Six spin-polarized fermions on Haldane's sphere at 2l = 15 with dipolar repulsion

N = 6 spin-polarized fermions share the 16 orbitals of one Landau level on a sphere, a finite shell with l = 15/2. That is the value 2l = 3 N − 3 of Laughlin's ν = 1/3 state. With n_m the number of pairs of angular momentum 2l − m (m odd), and Haldane's pseudopotentials V_m as coefficients,
H = 2.5958 n₁ + 0.3602 n₃ + 0.1763 n₅ + 0.1173 n₇ + 0.0906 n₉ + 0.0769 n₁₁ + 0.0698 n₁₃ + 0.0672 n₁₅.
These are the rounded values for 10/r³ in the n = 0 Landau level, with r the chord in magnetic lengths ℓ and radius √(15/2). There is no neutralizing background. Bound the ground-state energy E.

Bounds are rounded outwards (lower ones down, upper ones up), and the certificate's constant down. Gaps come from the printed numbers, and the shares of the excess are rounded to sum to 100%.

The 8 numbers n_m ≥ 0 sum to 15. Spread evenly over the pair states they give 11.533, the mean energy of all 8,008 states. The occupations 1000001111000001 of the L_z orbitals give E ≤ 6.487. An unrestricted determinant (60 ms) gives E ≤ 5.617. The best vector in 338 occupation states (9 ms) gives E ≤ 3.285. Gaps to the best upper bound are given as shares of the 8.248 gained below that mean.

Minimizing ⟨H⟩ over mean n_m, under conditions that every state obeys, bounds E from below. The rank-k density multipole has the square G_k = 6 + 2 Σ R_k(m) n_m ≥ 0, where the 6j symbol in R_k(m) = 16(−1)^m{15/2 15/2 15−m; 15/2 15/2 k} makes it a polynomial in x = (15 − m)(16 − m)/127.5 − 1: R₁ = x, R₂ = (255 x² + 2 x − 85)/168.
With G₁ alone, the minimum 2.458 has n₅ = 225/19 and n₇ = 60/19, where R₁ ≈ −0.137, −0.435 and G₁ = 0. Dually, with rounded multipliers, every V_m ≥ 0.2034 + 0.1980 R₁, and Σ R_k n_m ≥ −3, so E ≥ 15·0.2034 − 3·0.1980 ≥ 2.457.
With G₁ and G₂ alone, the minimum 3.056 has n₃ ≈ 3.84, n₅ ≈ 8.47 and n₁₅ ≈ 2.70, where R₂ ≈ −0.427, −0.479, 1.000 and G₁ = G₂ = 0. Dually, again with rounded multipliers, every V_m ≥ 0.3410 + 0.4802 R₁ + 0.2064 R₂, so E ≥ 15·0.3410 − 3·0.6866 ≥ 3.055.
With G₁, …, G₁₀ alone, the minimum 3.063 has n₃ ≈ 3.92, n₅ ≈ 8.31, n₁₃ ≈ 0.888 and n₁₅ ≈ 1.89, where R₉ ≈ −0.297, −0.034, 0.378, −1.000 and G₁ = G₂ = G₉ = 0.
Each row gives the bound, and the multipole that its minimum violates most, both from unrounded n_m.
conditions | E ≥ | gap | worst multipole | time
G_k, k ≤ 1 | 2.458 | 10% | G₂ = −6.8 | <1 ms
G_k, k ≤ 2 | 3.056 | 2.8% | G₁₁ = −5.2 | <1 ms
G_k, k ≤ 3 | 3.056 | 2.8% | G₁₁ = −5.2 | <1 ms
G_k, k ≤ 4 | 3.056 | 2.8% | G₁₁ = −5.2 | <1 ms
G_k, k ≤ 5 | 3.056 | 2.8% | G₁₁ = −5.2 | <1 ms
G_k, k ≤ 6 | 3.056 | 2.8% | G₁₁ = −5.2 | <1 ms
G_k, k ≤ 8 | 3.056 | 2.8% | G₁₁ = −5.2 | <1 ms
G_k, k ≤ 10 | 3.063 | 2.7% | G₁₁ = −2.6 | <1 ms
G_k, k ≤ 12 | 3.073 | 2.6% | all ≥ 0 | 1 ms

A rounded certificate for the full linear program subtracts
0.222 G₁ + 0.086 G₂ + 0.017 G₁₀ + 0.018 G₁₁
from H, leaving the constant −2.05800 and pair energies ≥ 0.34120. So E ≥ 15·0.34120 − 2.05800 ≥ 3.060. The best trial state's excess of 0.225 over that sits, by unrounded values, in G₁₁ (27%), G₂ (25%), G₁₀ (20%), n₉ (13%) and n₁₁ (9%), with the other 6% in smaller terms. The unrounded certificate, which isn't printed, proves the stronger 3.073.

For cubic O, O†O + OO† has no three-body part, so it constrains the n_m too. Its positivity for O = a†a†a† (T1: 18 blocks up to 3×3, 20 ms) gives 3.112 (gap 2.1%). Adding O = a†a†a (T2: 22 blocks up to 8×8, 50 ms) gives 3.232 (gap 0.64%). In all, 3.232 ≤ E ≤ 3.285, with the lower bound from the run with T2, whose own certificate isn't printed.

The mean n_m at each optimum, and the structure factor from all the unrounded n_m (uncertified):
m | x | spread evenly | linear program | + T1, T2 | best trial
1 | 0.65 | 3.63 | 0 | 0.00 | 0.001
3 | 0.22 | 3.13 | 4.02 | 5.60 | 6.09
5 | −0.14 | 2.63 | 8.06 | 4.27 | 3.13
7 | −0.44 | 2.13 | 0.08 | 1.62 | 1.85
9 | −0.67 | 1.63 | 0 | 0.98 | 1.71
11 | −0.84 | 1.13 | 0 | 1.04 | 1.27
13 | −0.95 | 0.63 | 1.74 | 1.23 | 0.78
15 | −1.00 | 0.13 | 1.10 | 0.26 | 0.17
G_k/6 for k = 1, …, 12, linear program: 0, 0, 0.28, 2.81, 0.39, 0.87, 0.78, 1.55, 0.36, 0, 0, 0.67.
+ T1, T2: 0.00, 0.09, 0.52, 1.83, 1.25, 1.02, 0.78, 0.61, 0.46, 0.31, 0.47, 0.56.
Best trial: 0.00, 0.11, 0.61, 1.49, 1.55, 1.09, 0.67, 0.48, 0.39, 0.44, 0.57, 0.66.

Adding ⟨H⟩ ≤ 3.286 (just above the upper bound) and extremizing each quantity proves that every ground state has ⟨n₁⟩ ≤ 0.03, 5.49 ≤ ⟨n₃⟩ ≤ 6.21, 6.08 ≤ ⟨G₅⟩ ≤ 10.84 and G₁ ≤ 0.222. As L(L + 1) = 63.75 G₁, its angular momentum is L ≤ 3, out of a possible 30.